A lower bound worked in full for methylborane (CH₃BH₂) with C–H4 and C–H5 at 1.9 Å, (4e, 4o)

The model geometry is Cs, with these bond lengths in Å: B–C 1.56; B–H1, B–H2 1.21; C–H3 1.11; C–H4, C–H5 1.10. Angles: H3–C–B 104°, H4–C–B 115°, H1–B–C 121°. Dihedrals: H3–C–B–H1 88°, H4–C–B–H1 −27°, H5–C–B–H1 −157°. From there C–H4 and C–H5 are set to 1.9 Å, the pieces moving rigidly. H is the Coulomb Hamiltonian of 4 electrons in the 4 natural orbitals of a ¹A′ CASSCF/cc-pVDZ solution, with 6 inner orbitals (5 a′, 1 a″) kept full.

Orbitals (Cs labels; main atomic weights):
1 (a′): σ(C–H4, C–H5); H4/H5 1s 44%, C 2p 41%
2 (a″): σ(C–H4, C–H5); H4/H5 1s 57%, C 2p 41%
3 (a′): σ*(C–H4, C–H5); H4/H5 1s 56%, C 2p 28%
4 (a″): σ*(C–H4, C–H5); C 2p 56%, H4/H5 1s 43%

With E_pq = Σ_σ a†_pσ a_qσ, and leaving out the constant energy of the nuclei and inner orbitals, H = Σ h_pq E_pq + ½ Σ (pq|rs)(E_pq E_rs − δ_qr E_ps). The integrals below, rounded to whole millihartrees (mEh), define this finite model, whose lower bounds say nothing about the continuum. Those not related to them by permutation symmetry are zero.
h₁₁ = −1505, h₂₂ = −1382, h₃₃ = −1255, h₄₄ = −1203, h₁₃ = −163, h₂₄ = 117
(11|11) = 410, (22|22) = 368, (33|33) = 421, (44|44) = 434, (11|22) = 368, (11|33) = 405, (11|44) = 388, (22|33) = 373, (22|44) = 383, (33|44) = 398
(12|12) = 96, (13|13) = 119, (14|14) = 46, (23|23) = 80, (24|24) = 112, (34|34) = 97
(11|13) = 67, (11|24) = −37, (12|14) = 32, (12|23) = −63, (12|34) = −92, (13|22) = 14, (13|24) = −98, (13|33) = 45, (13|44) = 53, (14|23) = −58, (14|34) = −36, (22|24) = −17, (23|34) = 67, (24|33) = −14, (24|44) = −63

Enclose its lowest singlet energy E by a trial state and a certificate short enough to check.

Energy bounds are rounded outwards (lower ones down, upper ones up), and floors on eigenvalues and the certificate's constant are rounded down. Gaps come from the printed energies.

The determinant Φ with occupations |2200⟩ has E₀ = 2h₁₁ + 2h₂₂ + (11|11) + (22|22) + 4(11|22) − 2(12|12) = −3716. These orthogonal functions have its spin:
E₃₁E₄₂Φ, with squared norm 4 and coupling to Φ 4(13|24) − 2(14|23) = −276
E₃₂²Φ/2, with coupling to Φ (23|23) = 80, lies −2h₂₂ + 2h₃₃ − (22|22) + (33|33) − 4(11|22) + 4(11|33) + 2(12|12) − 2(13|13) = 409 above it
E₃₁²Φ/2, with coupling to Φ (13|13) = 119
E₄₂²Φ/2, with coupling to Φ (24|24) = 112
E₄₁²Φ/2, with coupling to Φ (14|14) = 46
On Φ and these, H − E₀ has the lower triangle [0; −276, 3030; 80, 300, 409; 119, −208, 96, 563; 112, −208, 97, 0, 604; 46, 300, 0, 97, 96, 656]. The coefficients 1, 0.09, −0.18, −0.12, −0.1, −0.07 give E ≤ −3716 − 75.3742/1.0941 ≤ −3784.89. Full CI, which is numerically exact, gives E ≤ −3821.418, so the correlation energy E₀ − E is 105.418 mEh.

On 4 electrons, H is a sum over pairs of K = (h + h′)/3 + v, where h and h′ act on the pair's two electrons and v is their repulsion. A singlet has on average 3 singlet and 3 triplet pairs. Each costs at least K's lowest eigenvalue for its spin (the D condition). The normalized pair 11 has 2×(−1505)/3 + 410 = −593.3, and 12 has (−1505 − 1382)/3 + 368 ± 96. Here are K's blocks, as rounded lower triangles, each with a floor on its eigenvalues that was proved by exact elimination.
Singlet 11, 13, 22, 24, 33, 44: [−593.3; 17.9, −396.0; 96.0, −89.1, −553.3; 45.3, −150.0, 31.1, −366.7; 119.0, −13.2, 80.0, 94.8, −415.7; 46.0, −50.9, 112.0, −33.9, 97.0, −368.0] ≥ −702.4
Singlet 12, 14, 23, 34: [−498.3; 34.0, −468.7; −103.3, −190.0, −426.0; −156.0, −37.3, 92.0, −324.3] ≥ −653.8
Triplet 12, 14, 23, 34: [−690.3; −30.0, −560.7; −22.7, 6.0, −586.0; −40.0, 34.7, 42.0, −518.3] ≥ −704.5
Triplet 13, 24: [−634.0; −34.0, −590.7] ≥ −652.7
So E ≥ −3×702.4 − 3×704.5 = −4220.7, a gap of 379% of the correlation energy.

Holes give the Q condition. The full shell has the Fock elements F₁₁ = −1505 + 410 + 2×368 − 96 + 2×405 − 119 + 2×388 − 46 = 966, F₂₂ = −1382 + 368 + 2×368 − 96 + 2×373 − 80 + 2×383 − 112 = 946, F₃₃ = −1255 + 421 + 2×405 − 119 + 2×373 − 80 + 2×398 − 97 = 1222, F₄₄ = −1203 + 434 + 2×388 − 46 + 2×383 − 112 + 2×398 − 97 = 1314, F₁₃ = 182 and F₂₄ = −164, and the energy tr(h + F) = −897. Its 4 holes have −F for h and the same repulsion, and form 3 singlet and 3 triplet pairs.
Singlet 11, 13, 22, 24, 33, 44: [−234.0; 9.0, −205.3; 96.0, −89.1, −262.7; 45.3, −150.0, 53.3, −258.3; 119.0, −22.2, 80.0, 94.8, −393.7; 46.0, −50.9, 112.0, −11.8, 97.0, −442.0] ≥ −555.8
Singlet 12, 14, 23, 34: [−173.3; 49.7, −326.0; −109.7, −190.0, −269.7; −156.0, −43.7, 107.7, −350.3] ≥ −501.6
Triplet 12, 14, 23, 34: [−365.3; −14.3, −418.0; −16.3, 6.0, −429.7; −40.0, 28.3, 26.3, −544.3] ≥ −560.9
Triplet 13, 24: [−443.3; −34.0, −482.3] ≥ −502.1
So E ≥ −897 − 3×555.8 − 3×560.9 = −4247.1, a gap of 404%.

Subtracting squares first does better. Let γ_pq = ⟨E_pq⟩ and Γ_pq,rs = Σ_στ ⟨a†_pσ a†_qτ a_sτ a_rσ⟩ = Γ_qp,sr = Γ_rs,pq in a real state, so that ⟨H⟩ = Σ h_pq γ_pq + ½ Σ (pr|qs) Γ_pq,rs. ‖B‖² is ⟨B†B⟩ summed over any spin components, P†_pq = a†_p↑a†_q↓ + a†_q↑a†_p↓ (one term if p = q), and T†_pq creates a normalized triplet pair.
s₁ = ‖P†₁₂ − 0.7P†₂₃ + 0.37P†₁₄ − 0.32P†₃₄‖² = 3.4586 − 1.1369γ₁₁ − 1.49γ₂₂ − 0.5924γ₃₃ − 0.2393γ₄₄ + 1.6368γ₁₃ − 1.188γ₂₄ + Γ₁₂,₁₂ + Γ₁₂,₂₁ + 0.1369Γ₁₄,₁₄ + 0.1369Γ₁₄,₄₁ + 0.49Γ₂₃,₂₃ + 0.49Γ₂₃,₃₂ + 0.1024Γ₃₄,₃₄ + 0.1024Γ₃₄,₄₃ + 0.74Γ₁₂,₁₄ − 1.4Γ₁₂,₂₃ − 1.4Γ₁₂,₃₂ − 0.64Γ₁₂,₃₄ + 0.74Γ₁₂,₄₁ − 0.64Γ₁₂,₄₃ − 0.518Γ₁₄,₂₃ − 0.518Γ₁₄,₃₂ − 0.2368Γ₁₄,₃₄ − 0.2368Γ₁₄,₄₃ + 0.448Γ₂₃,₃₄ + 0.448Γ₂₃,₄₃
s₂ = ‖P†₂₂ + 0.99P†₁₁ + 0.38P†₃₃ + 0.27P†₄₄‖² = 2.1974 − 0.9801γ₁₁ − γ₂₂ − 0.1444γ₃₃ − 0.0729γ₄₄ + 0.49005Γ₁₁,₁₁ + 0.5Γ₂₂,₂₂ + 0.0722Γ₃₃,₃₃ + 0.03645Γ₄₄,₄₄ + 0.99Γ₁₁,₂₂ + 0.3762Γ₁₁,₃₃ + 0.2673Γ₁₁,₄₄ + 0.38Γ₂₂,₃₃ + 0.27Γ₂₂,₄₄ + 0.1026Γ₃₃,₄₄
s₃ = ‖E₁₃ − 0.85E₂₄ + 0.39E₃₁ − 0.36E₄₂‖² = 0.1521γ₁₁ + 0.1296γ₂₂ + γ₃₃ + 0.7225γ₄₄ + 1.1521Γ₁₃,₃₁ + 0.8521Γ₂₄,₄₂ + 0.78Γ₁₁,₃₃ − 1.383Γ₁₂,₃₄ − 1.9808Γ₁₄,₃₂ + 0.612Γ₂₂,₄₄
s₄ = ‖T†₁₃‖² = 3 − 1.5γ₁₁ − 1.5γ₃₃ + 0.5Γ₁₃,₁₃ − 0.5Γ₁₃,₃₁
s₅ = ‖P†₁₃ − 0.91P†₂₂ − 0.79P†₂₄ − 0.19P†₄₄‖² = 4.1124 − γ₁₁ − 1.4522γ₂₂ − γ₃₃ − 0.6602γ₄₄ − 1.738γ₂₄ + Γ₁₃,₁₃ + Γ₁₃,₃₁ + 0.41405Γ₂₂,₂₂ + 0.6241Γ₂₄,₂₄ + 0.6241Γ₂₄,₄₂ + 0.01805Γ₄₄,₄₄ − 1.82Γ₁₃,₂₂ − 1.58Γ₁₃,₂₄ − 1.58Γ₁₃,₄₂ − 0.38Γ₁₃,₄₄ + 1.4378Γ₂₂,₂₄ + 0.1729Γ₂₂,₄₄ + 0.3002Γ₂₄,₄₄
s₆ = ‖E₁₄ + 0.53E₂₁ − 0.44E₄₃ − 0.42E₃₄‖² = 0.2809γ₁₁ + 0.1936γ₃₃ + 1.1764γ₄₄ + 0.2809Γ₁₂,₂₁ + Γ₁₄,₄₁ + 0.37Γ₃₄,₄₃ + 1.06Γ₁₁,₂₄ − 0.4452Γ₁₃,₂₄ − 0.88Γ₁₃,₄₄ − 0.4664Γ₁₄,₂₃ − 0.84Γ₁₄,₄₃ + 0.3696Γ₃₃,₄₄
s₇ = ‖E₂₃ + 0.35E₂₁ − 0.15E₄₁ + 0.13E₃₂‖² = 0.145γ₁₁ + 0.0169γ₂₂ + γ₃₃ + 0.7γ₁₃ + 0.1225Γ₁₂,₂₁ + 0.0225Γ₁₄,₄₁ + 1.0169Γ₂₃,₃₂ + 0.7Γ₁₂,₂₃ − 0.105Γ₁₂,₄₁ − 0.3Γ₁₂,₄₃ + 0.091Γ₁₃,₂₂ − 0.039Γ₁₃,₄₂ + 0.26Γ₂₂,₃₃
s₈ = ‖P†₁₁ − 0.93P†₁₃ + 0.34P†₃₃‖² = 2.8454 − 1.8649γ₁₁ − 0.9805γ₃₃ + 2.4924γ₁₃ + 0.5Γ₁₁,₁₁ + 0.8649Γ₁₃,₁₃ + 0.8649Γ₁₃,₃₁ + 0.0578Γ₃₃,₃₃ − 1.86Γ₁₁,₁₃ + 0.34Γ₁₁,₃₃ − 0.6324Γ₁₃,₃₃
s₉ = ‖P†₁₄ − 0.74P†₁₂ − 0.62P†₂₃ + 0.2P†₃₄‖² = 3.944 − 1.5476γ₁₁ − 0.932γ₂₂ − 0.4244γ₃₃ − 1.04γ₄₄ − 1.3176γ₁₃ + 1.728γ₂₄ + 0.5476Γ₁₂,₁₂ + 0.5476Γ₁₂,₂₁ + Γ₁₄,₁₄ + Γ₁₄,₄₁ + 0.3844Γ₂₃,₂₃ + 0.3844Γ₂₃,₃₂ + 0.04Γ₃₄,₃₄ + 0.04Γ₃₄,₄₃ − 1.48Γ₁₂,₁₄ + 0.9176Γ₁₂,₂₃ + 0.9176Γ₁₂,₃₂ − 0.296Γ₁₂,₃₄ − 1.48Γ₁₂,₄₁ − 0.296Γ₁₂,₄₃ − 1.24Γ₁₄,₂₃ − 1.24Γ₁₄,₃₂ + 0.4Γ₁₄,₃₄ + 0.4Γ₁₄,₄₃ − 0.248Γ₂₃,₃₄ − 0.248Γ₂₃,₄₃

In ⟨H⟩ − 86.3s₁ − 85.4s₂ − 63s₃ − 28.3s₄ − 59s₅ − 28s₆ − 28s₇ − 7.5s₈ − s₉, these coefficients change:
constant: −3.4586×86.3 − 2.1974×85.4 − 3×28.3 − 4.1124×59 − 2.8454×7.5 − 3.944×1 ≥ −838.96
γ₁₁: −1505 + 1.1369×86.3 + 0.9801×85.4 − 0.1521×63 + 1.5×28.3 + 59 − 0.2809×28 − 0.145×28 + 1.8649×7.5 + 1.5476×1 ≈ −1227.71
γ₂₂: −1382 + 1.49×86.3 + 85.4 − 0.1296×63 + 1.4522×59 − 0.0169×28 + 0.932×1 ≈ −1090.04
γ₃₃: −1255 + 0.5924×86.3 + 0.1444×85.4 − 63 + 1.5×28.3 + 59 − 0.1936×28 − 28 + 0.9805×7.5 + 0.4244×1 ≈ −1178.74
γ₄₄: −1203 + 0.2393×86.3 + 0.0729×85.4 − 0.7225×63 + 0.6602×59 − 1.1764×28 + 1.04×1 ≈ −1214.59
γ₁₃: −326 − 1.6368×86.3 − 0.7×28 − 2.4924×7.5 + 1.3176×1 ≈ −504.23
γ₂₄: 234 + 1.188×86.3 + 1.738×59 − 1.728×1 ≈ 437.34
Γ₁₁,₁₁: 205 − 0.49005×85.4 − 0.5×7.5 ≈ 159.4
Γ₁₂,₁₂: 368 − 86.3 − 0.5476×1 ≈ 281.15
Γ₁₂,₂₁: 96 − 86.3 − 0.2809×28 − 0.1225×28 − 0.5476×1 ≈ −2.14
Γ₁₃,₁₃: 405 − 0.5×28.3 − 59 − 0.8649×7.5 ≈ 325.36
Γ₁₃,₃₁: 119 − 1.1521×63 + 0.5×28.3 − 59 − 0.8649×7.5 ≈ −4.92
Γ₁₄,₁₄: 388 − 0.1369×86.3 − 1 ≈ 375.19
Γ₁₄,₄₁: 46 − 0.1369×86.3 − 28 − 0.0225×28 − 1 ≈ 4.56
Γ₂₂,₂₂: 184 − 0.5×85.4 − 0.41405×59 ≈ 116.87
Γ₂₃,₂₃: 373 − 0.49×86.3 − 0.3844×1 ≈ 330.33
Γ₂₃,₃₂: 80 − 0.49×86.3 − 1.0169×28 − 0.3844×1 ≈ 8.86
Γ₂₄,₂₄: 383 − 0.6241×59 ≈ 346.18
Γ₂₄,₄₂: 112 − 0.8521×63 − 0.6241×59 ≈ 21.5
Γ₃₃,₃₃: 210.5 − 0.0722×85.4 − 0.0578×7.5 ≈ 203.9
Γ₃₄,₃₄: 398 − 0.1024×86.3 − 0.04×1 ≈ 389.12
Γ₃₄,₄₃: 97 − 0.1024×86.3 − 0.37×28 − 0.04×1 ≈ 77.76
Γ₄₄,₄₄: 217 − 0.03645×85.4 − 0.01805×59 ≈ 212.82
Γ₁₁,₁₃: 134 + 1.86×7.5 = 147.95
Γ₁₁,₂₂: 96 − 0.99×85.4 ≈ 11.45
Γ₁₁,₂₄: 64 − 1.06×28 = 34.32
Γ₁₁,₃₃: 119 − 0.3762×85.4 − 0.78×63 − 0.34×7.5 ≈ 35.18
Γ₁₁,₄₄: 46 − 0.2673×85.4 ≈ 23.17
Γ₁₂,₁₄: −74 − 0.74×86.3 + 1.48×1 ≈ −136.38
Γ₁₂,₂₃: −126 + 1.4×86.3 − 0.7×28 − 0.9176×1 ≈ −25.7
Γ₁₂,₃₂: 28 + 1.4×86.3 − 0.9176×1 ≈ 147.9
Γ₁₂,₃₄: −196 + 0.64×86.3 + 1.383×63 + 0.296×1 ≈ −53.34
Γ₁₂,₄₁: 64 − 0.74×86.3 + 0.105×28 + 1.48×1 ≈ 4.56
Γ₁₂,₄₃: −116 + 0.64×86.3 + 0.3×28 + 0.296×1 ≈ −52.07
Γ₁₃,₂₂: −126 + 1.82×59 − 0.091×28 ≈ −21.17
Γ₁₃,₂₄: −184 + 1.58×59 + 0.4452×28 ≈ −78.31
Γ₁₃,₃₃: 90 + 0.6324×7.5 ≈ 94.74
Γ₁₃,₄₂: −116 + 1.58×59 + 0.039×28 ≈ −21.69
Γ₁₃,₄₄: −72 + 0.38×59 + 0.88×28 = −24.94
Γ₁₄,₂₃: −184 + 0.518×86.3 + 0.4664×28 + 1.24×1 ≈ −125
Γ₁₄,₃₂: −196 + 0.518×86.3 + 1.9808×63 + 1.24×1 ≈ −25.27
Γ₁₄,₃₄: 106 + 0.2368×86.3 − 0.4×1 ≈ 126.04
Γ₁₄,₄₃: −72 + 0.2368×86.3 + 0.84×28 − 0.4×1 ≈ −28.44
Γ₂₂,₂₄: −34 − 1.4378×59 ≈ −118.83
Γ₂₂,₃₃: 80 − 0.38×85.4 − 0.26×28 ≈ 40.27
Γ₂₂,₄₄: 112 − 0.27×85.4 − 0.612×63 − 0.1729×59 ≈ 40.18
Γ₂₃,₃₄: 134 − 0.448×86.3 + 0.248×1 ≈ 95.59
Γ₂₃,₄₃: −28 − 0.448×86.3 + 0.248×1 ≈ −66.41
Γ₂₄,₄₄: −126 − 0.3002×59 ≈ −143.71
Γ₃₃,₄₄: 97 − 0.1026×85.4 − 0.3696×28 ≈ 77.89
Sharing each, unrounded, among its equal moments gives new integrals, and a new K.
Singlet 11, 13, 22, 24, 33, 44: [−499.67; −14.23, −481.70; 11.45, −14.97, −492.95; 24.27, −50.00, 19.06, −400.54; 35.18, −51.86, 40.27, 94.75, −378.02; 23.17, −17.64, 40.18, 1.46, 77.89, −384.08] ≥ −509.35
Singlet 12, 14, 23, 34: [−493.57; 6.98, −434.36; −22.94, −75.13, −417.07; −52.71, −35.24, 87.48, −330.89] ≥ −509.32
Triplet 12, 14, 23, 34: [−489.29; 2.42, −443.47; −2.76, −49.87, −434.79; −0.64, −6.80, 8.11, −486.41] ≥ −489.46
Triplet 13, 24: [−471.87; −28.31, −443.53] ≥ −489.36
So E ≥ −838.96 − 3×509.35 − 3×489.46 = −3835.39, a gap of 13%, and with the short trial state −3835.39 ≤ E ≤ −3784.89.

What each square buys, with the weights optimized afresh each time:
square | E ≥ with those up to it | E ≥ with all but it
s₁ | −4067 | −4028
s₂ | −3993.3 | −3979.8
s₃ | −3912.0 | −3956.2
s₄ | −3889.4 | −3864.3
s₅ | −3859.6 | −3889.2
s₆ | −3845.2 | −3853.7
s₇ | −3840.6 | −3845.0
s₈ | −3836.0 | −3840.6
s₉ | −3835.1 | −3836.0

A semidefinite program over all squares of aa, a†a† and a†a (DQG) certifies −3823.58 (a gap of 2.1%, in 0.02 s). Adding T1 and T2′, the sums of two squares of cubic operators whose three-electron terms cancel, gives −3821.452 (a gap of 0.032%, in 0.06 s).